Lowest level of an octomino with free and hard walls

A · · ·
B C D E
F G H ·

In the union of these 8 unit squares, a particle has the energy ∫|∇ψ|² + ∮αψ², so that ∂ψ/∂n + αψ = 0 on the boundary. Here α = ∞ (hard, ψ = 0) along the top of A and the top of CDE; and α = 0 (free, or Neumann) on every other wall. Bound the lowest eigenvalue λ, in the continuum. How does λ respond to a change of one wall?

Bounds are rounded outwards (lower ones down, upper ones up). Gaps come from the printed bounds.

Along a straight run of squares, the energy per unit probability is at least the lowest level of an interval with the same length and end coefficients.

direction | runs | length | α at the ends | level ≥
along x | A | 1 | 0, 0 | 0
along x | BCDE | 4 | 0, 0 | 0
along x | FGH | 3 | 0, 0 | 0
along y | ABF | 3 | 0, ∞ | 0.274
along y | CG, DH | 2 | 0, ∞ | 0.616
along y | E | 1 | 0, ∞ | 2.467

No square's two runs are cheaper than A's, so slicing gives λ ≥ 0.274.

From above, try a piecewise bilinear ψ with these corner values:

 0  0  ·  ·  ·
 6  0  0  0  0
13 12 10  7  2
17 16 14 13  ·

Summed over A to H, ∫|∇ψ|² = (144 + 640 + 736 + 456 + 184 + 102 + 120 + 178)/6 = 1280/3 and ∫ψ² = (144 + 2476 + 1456 + 876 + 268 + 7620 + 6144 + 4444)/36 = 5857/9. So λ ≤ 3840/5857 ≤ 0.6557.

Hersch's method gives each shared edge its own number p, and adds p∫ψ² over that edge to the energy on one side and −p∫ψ² on the other, which changes nothing in total. Each square then separates into intervals with these Robin coefficients at their ends (α at walls), and λ is at least the lowest square's level. The table gives each interval's two coefficients and its ground state, with rounded constants and coordinates measured within the square, and adds up the exact levels, each rounded down.

square | x ends: ground state | y ends: ground state | level ≥
A | (0, 0): 1 | (−0.82, ∞): sin(0.722(1−y)) | 0.520
B | (0, 0.59): cos(0.700x) | (−0.43, 0.82): sin(0.182(1−y) + 0.22) | 0.490 + 0.033 = 0.523
C | (−0.59, 0.19): cosh(0.767(1−x) + 0.25) | (−0.6, ∞): sin(1.05(1−y)) | −0.588 + 1.108 = 0.520
D | (−0.19, 1.23): sin(0.770(1−x) + 0.56) | (−1.02, ∞): sinh(0.245(1−y)) | 0.592 − 0.061 = 0.531
E | (−1.23, 0): cosh(1.39(1−x)) | (0, ∞): cos(πy/2) | −1.938 + 2.467 = 0.529
F | (0, 0.15): cos(0.378x) | (0, 0.43): cos(0.612y) | 0.142 + 0.374 = 0.516
G | (−0.15, 0.21): cos(0.167x + 0.73) | (0, 0.6): cos(0.705y) | 0.027 + 0.497 = 0.524
H | (−0.21, 0): cosh(0.475(1−x)) | (0, 1.02): cos(0.867y) | −0.226 + 0.750 = 0.524

Hence λ ≥ 0.516, set by F. Subdividing tightens this. Each row below uses the optimal p on its grid for the lower bound, and Rayleigh–Ritz with piecewise biquadratic functions for the upper one. Graded parts grow as 1:3:5:… from both ends.

parts per side | numbers p | functions | lower | upper | gap/upper | time
1 | 9 | 37 | 0.522 | 0.590 | 12% | 7 ms
2 equal | 50 | 139 | 0.538 | 0.581 | 7.4% | 10 ms
4 graded | 228 | 535 | 0.554 | 0.573 | 3.3% | 30 ms
8 graded | 968 | 2095 | 0.5621 | 0.5699 | 1.4% | 90 ms
16 graded | 3984 | 8287 | 0.5656 | 0.5687 | 0.55% | 0.5 s

With a single wall changed, the same two methods give these enclosures of λ, for seven of the eight walls.

wall | α | lower | upper
top of CDE | ∞ → 0 | 0.07684 | 0.07692
top of A | ∞ → 0 | 0.443 | 0.459
left of ABF | 0 → ∞ | 0.9750 | 0.9761
right of E | 0 → ∞ | 0.5703 | 0.5750
bottom of FGH | 0 → ∞ | 1.865 | 1.894
right of A | 0 → ∞ | 0.5897 | 0.5906
bottom of E | 0 → ∞ | 0.606 | 0.617